Energy bounds for the spin-½ XX chain with bonds from the substitution A → ABBB, B → AA

An infinite chain has spins Sₙ of length ½ (ħ = 1). A bond of type A adds SˣₙSˣₙ₊₁ + SʸₙSʸₙ₊₁ to H, and one of type B adds 0.75 (SˣₙSˣₙ₊₁ + SʸₙSʸₙ₊₁). The letters are those of the infinite word that A → ABBB, B → AA generates. Bound the ground-state energy per site, e.

Bounds are rounded outwards (lower ones down, upper ones up). Gaps come from the printed bounds.

The word begins ABBBAAAAAAABBBABBBABBBAB. The letter counts transform by [[1, 2], [3, 0]], with leading eigenvalue 3, so A and B have frequencies 1/2 and 1/2. Counting longer words in the substituted ones gives theirs likewise. Share each term equally among the windows of three spins that hold it. H is the sum of the windows' operators, so e is at least the mean of their lowest levels.

bonds | frequency | operator | lowest level
AA | 1/3 | 0.5 (Sˣ₁Sˣ₂ + Sʸ₁Sʸ₂) + 0.5 (Sˣ₂Sˣ₃ + Sʸ₂Sʸ₃) | −√2/4 ≈ −0.3536
AB | 1/6 | 0.5 (Sˣ₁Sˣ₂ + Sʸ₁Sʸ₂) + 0.375 (Sˣ₂Sˣ₃ + Sʸ₂Sʸ₃) | −0.3125
BA | 1/6 | 0.375 (Sˣ₁Sˣ₂ + Sʸ₁Sʸ₂) + 0.5 (Sˣ₂Sˣ₃ + Sʸ₂Sʸ₃) | −0.3125
BB | 1/3 | 0.375 (Sˣ₁Sˣ₂ + Sʸ₁Sʸ₂) + 0.375 (Sˣ₂Sˣ₃ + Sʸ₂Sʸ₃) | −3√2/16 ≈ −0.2652

So e ≥ −0.3105.

On five spins equal shares give −0.2998. Shares may depend on the word, if they still add up along the chain. These optimized and rounded ones do better:

bonds | frequency | operator | lowest level
AAAA | 2/9 | 0.15 (Sˣ₁Sˣ₂ + Sʸ₁Sʸ₂) + 0.35 (Sˣ₂Sˣ₃ + Sʸ₂Sʸ₃) + 0.35 (Sˣ₃Sˣ₄ + Sʸ₃Sʸ₄) + 0.15 (Sˣ₄Sˣ₅ + Sʸ₄Sʸ₅) | −(3 + √107)/40 ≈ −0.3336
AAAB | 1/18 | 0.15 (Sˣ₁Sˣ₂ + Sʸ₁Sʸ₂) + 0.3 (Sˣ₂Sˣ₃ + Sʸ₂Sʸ₃) + 0.35 (Sˣ₃Sˣ₄ + Sʸ₃Sʸ₄) + 0.15 (Sˣ₄Sˣ₅ + Sʸ₄Sʸ₅) | −(3 + √94)/40 ≈ −0.3174
AABB | 1/18 | 0.2 (Sˣ₁Sˣ₂ + Sʸ₁Sʸ₂) + 0.4 (Sˣ₂Sˣ₃ + Sʸ₂Sʸ₃) + 0.35 (Sˣ₃Sˣ₄ + Sʸ₃Sʸ₄) + 0.2 (Sˣ₄Sˣ₅ + Sʸ₄Sʸ₅) | −(4 + √129)/40 ≈ −0.3839
ABBB | 1/6 | 0.1 (Sˣ₁Sˣ₂ + Sʸ₁Sʸ₂) + 0.15 (Sˣ₂Sˣ₃ + Sʸ₂Sʸ₃) + 0.15 (Sˣ₃Sˣ₄ + Sʸ₃Sʸ₄) + 0.1 (Sˣ₄Sˣ₅ + Sʸ₄Sʸ₅) | −(2 + √22)/40 ≈ −0.1673
BAAA | 1/18 | 0.15 (Sˣ₁Sˣ₂ + Sʸ₁Sʸ₂) + 0.35 (Sˣ₂Sˣ₃ + Sʸ₂Sʸ₃) + 0.3 (Sˣ₃Sˣ₄ + Sʸ₃Sʸ₄) + 0.15 (Sˣ₄Sˣ₅ + Sʸ₄Sʸ₅) | −(3 + √94)/40 ≈ −0.3174
BABB | 1/9 | 0.2 (Sˣ₁Sˣ₂ + Sʸ₁Sʸ₂) + 0.4 (Sˣ₂Sˣ₃ + Sʸ₂Sʸ₃) + 0.3 (Sˣ₃Sˣ₄ + Sʸ₃Sʸ₄) + 0.2 (Sˣ₄Sˣ₅ + Sʸ₄Sʸ₅) | −(2 + √29)/20 ≈ −0.3693
BBAA | 1/18 | 0.2 (Sˣ₁Sˣ₂ + Sʸ₁Sʸ₂) + 0.35 (Sˣ₂Sˣ₃ + Sʸ₂Sʸ₃) + 0.4 (Sˣ₃Sˣ₄ + Sʸ₃Sʸ₄) + 0.2 (Sˣ₄Sˣ₅ + Sʸ₄Sʸ₅) | −(4 + √129)/40 ≈ −0.3839
BBAB | 1/9 | 0.2 (Sˣ₁Sˣ₂ + Sʸ₁Sʸ₂) + 0.3 (Sˣ₂Sˣ₃ + Sʸ₂Sʸ₃) + 0.4 (Sˣ₃Sˣ₄ + Sʸ₃Sʸ₄) + 0.2 (Sˣ₄Sˣ₅ + Sʸ₄Sʸ₅) | −(2 + √29)/20 ≈ −0.3693
BBBA | 1/6 | 0.1 (Sˣ₁Sˣ₂ + Sʸ₁Sʸ₂) + 0.2 (Sˣ₂Sˣ₃ + Sʸ₂Sʸ₃) + 0.15 (Sˣ₃Sˣ₄ + Sʸ₃Sʸ₄) + 0.1 (Sˣ₄Sˣ₅ + Sʸ₄Sʸ₅) | −(2 + √29)/40 ≈ −0.1846

So e ≥ −0.2928.

From above, cut the chain into blocks in symmetrized ground states, so that cut bonds average to zero. For example, open blocks have ground energies −0.500 for A, −0.375 for B, −1.118 for AAA, −1.008 for AAB, −0.952 for ABB, −0.901 for BAB and −0.839 for BBB. Optimized cuts give e ≤ −0.229 for blocks of up to 2 spins, −0.251 for 4, −0.260 for 6, −0.265 for 8, −0.269 for 10, −0.270 for 12 and −0.272 for 14. With up to six, the main blocks are ABBBA (33% of the spins), AAAAA (22%) and BBABB (22%). After 6 substitutions A and B become blocks of 862 and 596 spins that tile the chain with the frequencies of A and B. On them, matrix-product states of bond dimension 16 have energies of at most −243.73 and −164.47, so the mean energy over the mean length gives e ≤ −0.279.

In the optimized lower bounds below, each window may pass to the next any operator on their common spins, which can beat the shares printed above. A gap is the distance to −0.279, as a fraction of |e| ≈ 0.279.

spins | words | equal shares | gap | optimized | gap | time
3 | 4 | −0.3105 | 11% | −0.3105 | 11% | 0.1 s
4 | 7 | −0.327 | 17% | −0.310 | 11% | 0.4 s
5 | 9 | −0.2998 | 7.5% | −0.2924 | 4.8% | 0.8 s
6 | 11 | −0.307 | 10% | −0.2924 | 4.8% | 2 s

Hence −0.2924 ≤ e ≤ −0.279. The lower bound comes from the optimized windows of five spins in this table, by a separate certificate that is not printed.